The transverse-field Ising model on a polyhedron of 4 triangles and 12 quadrilaterals, at Γ = 1.5

With Pauli matrices on 16 sites, H = C − Γ Σ Xᵢ and C = Σ J ZᵢZⱼ over 30 bonds:
J = 1 on 1–2, 1–6, 2–3, 3–10, 4–5, 4–8, 4–9, 5–8, 6–7, 7–12, 8–9, 10–11, 11–12, 13–14, 13–15, 14–15, 14–16, 15–16
J = −1 on 1–15, 2–5, 2–16, 3–4, 5–6, 6–13, 7–8, 9–10, 9–12, 10–16, 11–14, 12–13
Bound the lowest energy E₀.

Bounds are rounded outwards (lower ones down, upper ones up), and the values g(b) are rounded down before they are summed. Errors come from the printed bounds.

C is least, −26, in 2 configurations, such as {1,3,4,7,8,11,14,15} down, which frustrates 4–8, 14–15. So −26 − 16×1.5 = −50 ≤ E₀ ≤ −26. Give each site half of its bonds' energy, of size at most ½Σ|J|. Xᵢ anticommutes with that, so E₀ ≥ −4×√(1.5² + 1.5²) − 12×√(1.5² + 2²) ≥ −38.486.

No off-diagonal element is positive, so E₀ ≥ min Hψ/ψ over configurations, for any ψ > 0 (Barta). Take ψ = r^(C/2) with r = 0.764. If flipping site i raises C by 2bᵢ, then Hψ/ψ = Σ g(bᵢ) with g(b) = −b/2 − 1.5×0.764ᵇ, which is at least −2.512 at b = 4, −2.169 at 3, −1.876 at 2, −1.646 at 1, −1.5 at 0, −1.464 at −1, −1.57 at −2, −1.864 at −3, −2.403 at −4. The worst configuration at 7 of the 26 values of C:
C | configurations | down spins of the worst | Hψ/ψ
−26 | 2 | {1,3,4,7,8,11,14,15} | 8g(4) + 4g(3) + 4g(2) ≥ −36.276
−22 | 8 | {1,3,4,7,8,11,14} | 7g(4) + 3g(3) + 4g(2) + g(1) + g(−2) ≥ −34.811
−20 | 16 | {1,3,4,7,8,14,15} | 6g(4) + 3g(3) + 5g(2) + g(0) + g(−3) ≥ −34.323
−8 | 3032 | {1,3,4,8,11} | 4g(4) + g(3) + 3g(2) + 2g(1) + 3g(0) + g(−3) + 2g(−4) ≥ −32.307
2 | 8960 | {1,2,3,4,7,8,10,11} | 2g(4) + g(3) + 4g(2) + g(0) + 3g(−1) + 5g(−4) ≥ −32.604
10 | 1792 | {1,2,3,6,9,10,12} | g(4) + 2g(3) + g(2) + 2g(0) + 3g(−2) + 2g(−3) + 5g(−4) ≥ −32.179
30 | 2 | {1,2,3,6,7,10,11,12} | 4g(−3) + 12g(−4) ≥ −36.292
The other 19 values of C give at least −34.26, so Barta's bound is E₀ ≥ −36.292.

The eigenvector certifies −32.02795 ≤ E₀ ≤ −32.02794. It has mean X ≈ 0.51, and weight ≈ 0.32 on the 2 minima of C. Optimized Barta and Rayleigh bounds, with sizes counted after symmetry, and errors from that upper end relative to the 6.02794 that it gains below −26:
  log ψ ∝ C (1 parameter): −36.269 (70%) and −30.905 (19%)
  a weight per bond (5 parameters, 0.1 s): −34.982 (49%) and −31.155 (14%)
  + ZᵢZⱼ at distance 2 (14 parameters, 0.3 s): −32.870 (14%) and −31.788 (4.0%)
  + all ZᵢZⱼ (23 parameters, 0.3 s): −32.652 (10%) and −31.877 (2.5%)
  + any function of each bᵢ (30 parameters, 0.5 s): −32.295 (4.4%) and −31.967 (1.0%)
Minimizing ⟨H⟩ subject only to ⟨O†O⟩ ≥ 0 needs no enumeration. It gives −32.695 (11%; 73 moments) with O spanned by 1 and single Paulis, −32.695 (11%; 180 moments) with bond ZZ too and −32.113 (1.4%; 1357 moments, 3 s) with all bond strings.

The two simple lower bounds at other fields, each retuned, with wC shared out among the sites and the rest bounded by C's minimum:
Γ | w | anticommutation ≥ | r | Barta ≥ | E₀ ≤
0.25 | 0.25 | −28.02 | 0.5 | −26.51 | −26.16
1 | 0.95 | −34.03 | 0.7011 | −31.28 | −28.67
3 | 1 | −56.69 | 0.858 | −55.43 | −50.61
10 | 1 | −162.83 | 0.952 | −162.48 | −160.74